Moment hierarchy for a compass–Γ-type model on a four-coordinated hexagonal net, K = (1, 1), Γ = 0.2

Spins 1/2 with Pauli matrices σ = (X, Y, Z) sit on an infinite four-coordinated hexagonal net. Its 3D cell has three sites (A1 to A3), and A3(0,0,1) is A3 shifted by (0,0,1) cells. Each cell's six bonds form two symmetry classes:
class 1, K₁ = 1: x-bonds A1–A2, A1–A3(0,0,1), A2–A3 (making chains)
class 2, K₂ = 1: y-bonds A1–A1(1,1,0), A2–A2(0,1,0), A3–A3(1,0,0) (making chains)
H = Σ K σᵞᵢσᵞⱼ + Γ Σ (σᵅᵢσᵝⱼ + σᵝᵢσᵅⱼ) counts each bond once, with Γ = 0.2. Here γ is the bond's own axis, and α and β are the other two. Bound the ground-state energy per site, e.

Bounds and proved ranges are rounded outwards (lower ends down, upper ends up). Gaps and percentages come from the printed numbers.

Let k₁, k₂ be the means of ⟨σᵞσᵞ⟩ over each class and g₁, g₂ those of ⟨σᵅσᵝ + σᵝσᵅ⟩ over each class. Then e = k₁ + k₂ + 0.2 g₁ + 0.2 g₂. Squares give a first bound. Products are symmetrized, so that anticommuting strings cancel, and a string outside H is bounded by ±1.
Call A1 site 0 and A2, A3(0,0,1), A1(1,1,0), A1(−1,−1,0) sites 1 to 4, with T₁ = X₀X₁+X₀X₂, T₂ = Y₀Y₃+Y₀Y₄, T₃ = Y₀Z₁+Y₀Z₂+Z₀Y₁+Z₀Y₂ and T₄ = X₀Z₃+X₀Z₄+Z₀X₃+Z₀X₄. For V = 3.14 + T₁ + T₂ + 0.15 T₃ + 0.15 T₄,
  0 ≤ V² = 9.8596 + 6.28 T₁ + 6.28 T₂ + 0.942 T₃ + 0.942 T₄ + T₁² + 2T₁T₂ + 0.3 T₁T₃ + 0.3 T₁T₄ + T₂² + 0.3 T₂T₃ + 0.3 T₂T₄ + 0.0225 T₃² + 0.045 T₃T₄ + 0.0225 T₄².
On average T₁ = 2k₁, T₂ = 2k₂, T₃ = 2g₁, T₄ = 2g₂, T₁² ≤ 4, T₁T₂ = 0, T₁T₃ = 2g₁, T₁T₄ ≤ 4, T₂² ≤ 4, T₂T₃ ≤ 4, T₂T₄ = 2g₂, T₃² ≤ 8 + 4k₁, T₃T₄ ≤ 4 and T₄² ≤ 8 + 4k₂, so 12.65 k₁ + 12.65 k₂ + 2.484 g₁ + 2.484 g₂ ≥ −20.7996.
Multiplying by 0.07905 gives e ≥ −1.64421 + R, with the remainder R = 0.00002 k₁ + 0.00002 k₂ + 0.00364 g₁ + 0.00364 g₂ (rounded away from zero). Since k₁ ≥ −1, k₂ ≥ −1, g₁ ≥ −2 and g₂ ≥ −2, R ≥ −0.0146. So e ≥ −1.6589.

Any state bounds e from above. These repeat a unit along the given cell vectors, perhaps with commuting or disjoint gates on top, so that interval arithmetic can evaluate them on the infinite lattice.
optimized unit | repeated by | e ≤
six unentangled spins | (1,0,0) (0,1,0) (0,0,2) | −1.0392
six spins with 12 commuting gates exp(−iθSᶻSᶻ), one a bond, in local axes | (1,0,0) (0,1,0) (0,0,2) | −1.1440
one 12-site cluster | (2,0,0) (1,2,0) (1,0,1) | −1.1058
one 12-site cluster joined by three 4-site gates | (2,0,0) (1,0,−1) (0,2,0) | −1.1469

The matrix ⟨P†Q⟩ over any list of operators is positive semidefinite in every state. A ground state averaged over symmetries keeps its energy, so entries can be equated under translations and 12 point operations, and many vanish or coincide by spin symmetries and time reversal. Optimizing over the remaining entries, or moments, is a semidefinite program, whose dual certificate is verified in interval arithmetic. The list is centred on A1, with 1 included, and reach is the sum of an operator's sites' distances from the centre, in bonds. For example, with A1, A2, A1(1,1,0), A3(0,0,1) as sites 0 to 3, the matrix's real part includes
P \ Q | X₀ | X₁ | X₃ | iZ₀Z₁ | iZ₀Z₃
X₀ | 1 | k₁ | k₁ | (1/2)g₁ | (1/2)g₁
X₁ | k₁ | 1 | ⟨X₁X₃⟩ | (1/2)g₁ | 0
X₃ | k₁ | ⟨X₁X₃⟩ | 1 | 0 | (1/2)g₁
iZ₀Z₁ | (1/2)g₁ | (1/2)g₁ | 0 | 1 | ⟨Z₁Z₃⟩
iZ₀Z₃ | (1/2)g₁ | 0 | (1/2)g₁ | ⟨Z₁Z₃⟩ | 1

rung | operators added (how many) | moments | e ≥ | relative gap to −1.1469 | uncertified k₁, k₂, g₁, g₂ | seconds
1 | X, Y, Z to reach 1 (15); H's own bond strings to reach 1 (12) | 33 | −1.4432 | 26% | −0.69, −0.69, −0.14, −0.14 | <0.1
2 | X, Y, Z to reach 3 (159); H's own bond strings to reach 3 (48) | 771 | −1.4432 | 26% | −0.69, −0.69, −0.14, −0.14 | 1
3 | other Pauli strings on bonds to reach 1 (24) | 951 | −1.2766 | 11% | −0.62, −0.61, −0.13, −0.14 | 1
4 | X, Y, Z to reach 4 (375); other Pauli strings on bonds to reach 3 (96) | 2937 | −1.2514 | 9.1% | −0.61, −0.59, −0.12, −0.14 | 22

Starting from rung 3's −1.2766, each group of operators is either dropped or extended by one shell, and the extensions' gains were used to choose rung 4:
operators | e ≥ if dropped | next reach (how many) | moments | e ≥ if extended
X, Y, Z | −1.4432 | 4 (375) | 1713 | −1.2590
H's own bond strings | −1.2766 | 5 (156) | 2288 | −1.2766
other Pauli strings on bonds | −1.4432 | 3 (96) | 2175 | −1.2600
products of spins two steps apart | absent | 2 (162) | 3057 | −1.2547
Of the extensions that were run, that of products of spins two steps apart gains most, 0.0219 or 17% of that rung's gap.

Rung 4 raises the −1.6589 worked out above to −1.2514, with a separate certificate that isn't printed. So −1.2514 ≤ e ≤ −1.1469, which is 0.1077 to 0.2122 below the unentangled state's −1.0392. Diagonalizing 15 sites with periods (3,2,0) (1,−1,0) (0,1,1) gives an uncertified −1.0526, which the upper bound rules out for the infinite lattice. Minimizing and maximizing a mean under rung 3 and e ≤ −1.1469 bounds it too.
symmetry-averaged mean | rung 4, uncertified | best trial state | proved range
k₁ | −0.608 | −0.870 | −0.963 to −0.139
k₂ | −0.592 | −0.230 | −0.961 to −0.127
g₁ | −0.117 | −0.006 | not run
g₂ | −0.143 | −0.229 | −0.625 to 0.292

At other values of Γ, rung 3 and a state with commuting gates, its repeating unit and angles chosen afresh for each row, give these bounds, beside the rung's uncertified means:
Γ | e ≥ | e ≤ | relative gap | k₁ | k₂ | g₁ | g₂
−0.4 | −1.3572 | −1.2170 | 12% | −0.59 | −0.56 | 0.25 | 0.28
−0.2 | −1.2766 | −1.1441 | 12% | −0.62 | −0.61 | 0.13 | 0.14
0 | −1.2495 | −1.1211 | 11% | −0.62 | −0.62 | 0.00 | 0.00
0.4 | −1.3572 | −1.2166 | 12% | −0.59 | −0.56 | −0.25 | −0.28
0.6 | −1.4833 | −1.3429 | 10% | −0.52 | −0.51 | −0.36 | −0.39
1 | −1.8972 | −1.7933 | 5.8% | −0.25 | −0.33 | −0.67 | −0.64